Ground-state phase diagram of the Ising model on the rectangular lattice

The infinite rectangular lattice consists of the integer points (x, y), with metric R² = x² + 2y². Each site has a spin σ = ±1, and H = Σ J σᵢσⱼ, counting each pair once, with couplings labelled by symmetry class.

class | R² | example | pairs per site
1 | 1 | (0,0) to (1,0) | 1
2 | 2 | (0,0) to (0,1) | 1
3 | 3 | (0,0) to (1,1) | 2
7 | 9 | (0,0) to (1,2) | 2

Bound the ground-state energy per site, E₀, for all real J₁, J₂, J₃ and J₇.

With spatial averages C = ⟨σᵢσⱼ⟩, the energy per site is E = J₁C₁ + J₂C₂ + 2J₃C₃ + 2J₇C₇. An inequality that holds in every state of a small cluster can be averaged over all the cluster's symmetry images. That makes it a linear constraint on these moments in any configuration, periodic or not. Below, a, b, c, … are the values on a cluster's sites, in order, and brackets give the classes of their pairs.

On the right triangle a (0,0), b (1,0), c (0,1) [ab in class 1; ac in 2; bc in 3], ⟨(b+c−a)²⟩ = 3 − 2C₁ − 2C₂ + 2C₃ ≥ 1, as the sum is odd, so L₁ = 1 − C₁ − C₂ + C₃ ≥ 0.
On the sites of L₁, (a−b+c)² ≥ 1 gives L₂ = 1 − C₁ + C₂ − C₃ ≥ 0.
On the triangle a (0,0), b (0,1), c (1,2) [ab in 2; bc in 3; ac in 7], (a−b+c)² ≥ 1 gives L₃ = 1 − C₂ − C₃ + C₇ ≥ 0.
On the sites of L₃, (b+c−a)² ≥ 1 gives L₄ = 1 − C₂ + C₃ − C₇ ≥ 0.
On the sites of L₃, (a+b−c)² ≥ 1 gives L₅ = 1 + C₂ − C₃ − C₇ ≥ 0.
On the sites of L₃, (a+b+c)² ≥ 1 gives L₆ = 1 + C₂ + C₃ + C₇ ≥ 0.
On the sites of L₁, (a+b−c)² ≥ 1 gives L₇ = 1 + C₁ − C₂ − C₃ ≥ 0.
On the sites of L₁, (a+b+c)² ≥ 1 gives L₈ = 1 + C₁ + C₂ + C₃ ≥ 0.

These enclose a polytope with 6 vertices. As E is linear, its least value at a vertex bounds E₀ from below.

vertex | k with Lₖ = 0 | C₁ | C₂ | C₃ | C₇ | E
I | 1, 2, 3, 4, 5, 7 | 1 | 1 | 1 | 1 | J₁ + J₂ + 2J₃ + 2J₇
II | 1, 2, 4, 5, 6, 8 | 1 | −1 | −1 | 1 | J₁ − J₂ − 2J₃ + 2J₇
III | 1, 3, 4, 6, 7, 8 | −1 | 1 | −1 | −1 | J₂ − J₁ − 2J₃ − 2J₇
IV | 2, 3, 5, 6, 7, 8 | −1 | −1 | 1 | −1 | 2J₃ − J₁ − J₂ − 2J₇
V | 1, 2, 3, 6 | 1 | 0 | 0 | −1 | J₁ − 2J₇
VI | 4, 5, 7, 8 | −1 | 0 | 0 | 1 | 2J₇ − J₁

Periodic structures realize these:
I: σ = +1 everywhere.
II: σ = −1 only where y ≡ 0 mod 2 (2-site cell).
III: σ = −1 only where x ≡ 0 mod 2 (2-site cell).
IV: σ = −1 only where x + y ≡ 0 mod 2 (2-site cell).
V: σ = −1 only where y ≡ 0, 1 mod 4 (4-site cell).
VI: σ = −1 only where 2x + y ≡ 0, 1 mod 4 (4-site cell).

As all 6 are realized, the bound is always exact. A realized vertex is a ground state wherever no adjacent vertex (in brackets) is lower, for example:
IV: J₁ + J₂ + 2J₇ ≥ 0 (I), J₁ + 2J₇ ≥ 2J₃ (II), J₂ ≥ 2J₃ (III), 2J₁ + J₂ ≥ 2J₃ (V), J₂ + 4J₇ ≥ 2J₃ (VI).
V: J₂ + 2J₃ + 4J₇ ≥ 0 (I), 4J₇ ≥ J₂ + 2J₃ (II), J₂ ≥ 2J₁ + 2J₃ (III), 2J₃ ≥ 2J₁ + J₂ (IV).
VI: 2J₁ + J₂ + 2J₃ ≥ 0 (I), 2J₁ ≥ J₂ + 2J₃ (II), J₂ ≥ 2J₃ + 4J₇ (III), 2J₃ ≥ J₂ + 4J₇ (IV).

The last table starts from the box in which each moment has its own range, and admits the Lₖ by cluster size. It counts the region's vertices and those that a structure realizes. The searches whose results were kept took 0.6 s.

inequalities | vertices | realized | relative volume
none | 16 | 4 | 6.00
up to 3 sites | 6 | 6 | 1.00